Is there a gap in a chain of 4 species with biased exchange?

Each site of an infinite chain has the states |0⟩, |1⟩, |2⟩, |3⟩, and H = Σhᵢ, where hᵢ acts on 2 consecutive sites as P₁ + P₂ + P₃ + (1/4)P₄, with orthogonal projectors on
P₁: |12⟩ − 3|21⟩
P₂: 2|13⟩ − |31⟩
P₃: 2|23⟩ − 3|32⟩
P₄: the span of |22⟩, |33⟩
Bound Δ, the infimum of the positive spectrum over all finite defects and domain walls between zero-energy states.

All bounds are rounded outwards (lower ones down, upper ones up). The percentage width comes from the printed bounds.

The moves conserve the counts N(1), N(2) and N(3). Up to period 3, the repeating patterns on which no term acts are 0, 1, 01, 02, 03, 001, 002, 003 and 011.

Upper bounds. H maps a finite defect in such patterns only to other shapes and positions of it, and any positive level among these is at least Δ. A search of hundreds of defects for low levels gave these examples:
- …000 133 000…, …000 313 000… and …000 331 000… form a closed class, which stays in place. On it 20H = [[21,−8,0], [−8,20,−8], [0,−8,9]]. Here the lowest level is at most 0.1924, a root of 400x³ − 1000x² + 661x − 93.
- …000 223 000…, …000 232 000… and …000 322 000… form a closed class, which stays in place. On it 52H = [[29,−24,0], [−24,52,−24], [0,−24,49]]. Here the lowest level is at most 0.1718, a root of 2704x³ − 6760x² + 4325x − 557.
- …000 11233 000… belongs to a closed class of 30 shapes, which stays in place. Here the lowest level is at most 0.105892.

On 3 sites, h₁+h₂ splits the strings on which it acts into connected classes:
012 021 (and 5 more with this spectrum): [[1,−3], [−3,9]]/10, eigenvalues 0, 1
022 (and 3 more with this spectrum): 1/4
112 121 211: [[1,−3,0], [−3,10,−3], [0,−3,9]]/10, eigenvalues 0, 7/10, 13/10
113 131 311: [[4,−2,0], [−2,5,−2], [0,−2,1]]/5, eigenvalues 0, 3/5, 7/5
122 212 221: [[7,−6,0], [−6,20,−6], [0,−6,23]]/20, characteristic polynomial 400x³ − 1000x² + 689x − 107, eigenvalues 0.219, 0.863, 1.42
123 132 213 231 312 321: [[53,−60,−39,0,0,0], [−60,194,0,0,−52,0], [−39,0,221,−52,0,0], [0,0,−52,66,0,−60], [0,−52,0,0,39,−39], [0,0,0,−60,−39,207]]/130, characteristic polynomial x(x − 2)(325x² − 650x + 161)², eigenvalues 0, (65 − 2√533)/65 (×2), (65 + 2√533)/65 (×2), 2
133 313 331: [[21,−8,0], [−8,20,−8], [0,−8,9]]/20, characteristic polynomial 400x³ − 1000x² + 661x − 93, eigenvalues 0.192, 0.804, 1.50
222 (and 1 more with this spectrum): 1/2
223 232 322 (and 1 more with this spectrum): [[29,−24,0], [−24,52,−24], [0,−24,49]]/52, characteristic polynomial 2704x³ − 6760x² + 4325x − 557, eigenvalues 0.172, 0.770, 1.56

Lower bounds. Let εₘ be the least nonzero level of m consecutive terms with open ends. Terms more than 1 apart commute, so their products are ≥ 0, and ‖h‖ ≤ 1. Squaring the block and adding its translates, as Knabe did, then gives Δ ≥ (mεₘ − 1)/(m − 1), which no length below makes positive. More flexibly, a semidefinite program makes Σᵢⱼhᵢhⱼ/(m − |i − j|) − γΣhᵢ/m + Y⊗1 − 1⊗Y ≥ 0 on the block, where Y acts on the excited states of m − 1 terms, within each class of strings that they connect. Over all translates Y cancels and only distant products are missing, so H² ≥ γH and Δ ≥ γ.
m | largest matrix | εₘ ≥ | in the class of | unknowns in Y | γ | seconds
2 | 6 | 0.1717 | 223 | 5 | fails (≈ −0.42) | 0.04
3 | 12 | 0.1186 | 1233 | 57 | 0.0519 | 0.2
4 | 30 | 0.1058 | 11233 | 478 | 0.0998 | 1
5 | 90 | 0.1058 | 011233 | 3732 | 0.105891 | 16

What mattered at m = 4. Each version of that inequality is limited by a worst block state (uncertified), whose products at distance 0, 1, … add up to about the best γ, in units of its energy. With Y = 0 it has 5, 21, 46, 28% of its energy on successive terms, whereas Y forces equal shares.
version | % of its energy in the leading parts of h | products by distance | γ
Y = 0 | P₂: 63, P₃: 34, P₁: 3 | 1.000, −1.162, 0.016, 0.001 | none
no products beyond distance 1 | P₃: 41, P₁: 32, P₂: 27 | 1.000, −1.087 | none
full | P₄: 44, P₂: 36, P₃: 19, P₁: 1 | 0.6678, −0.5793, 0.0106, 0.0008 | 0.0998

So 0.105891 ≤ Δ ≤ 0.105892, a width of under 0.001% of the upper bound.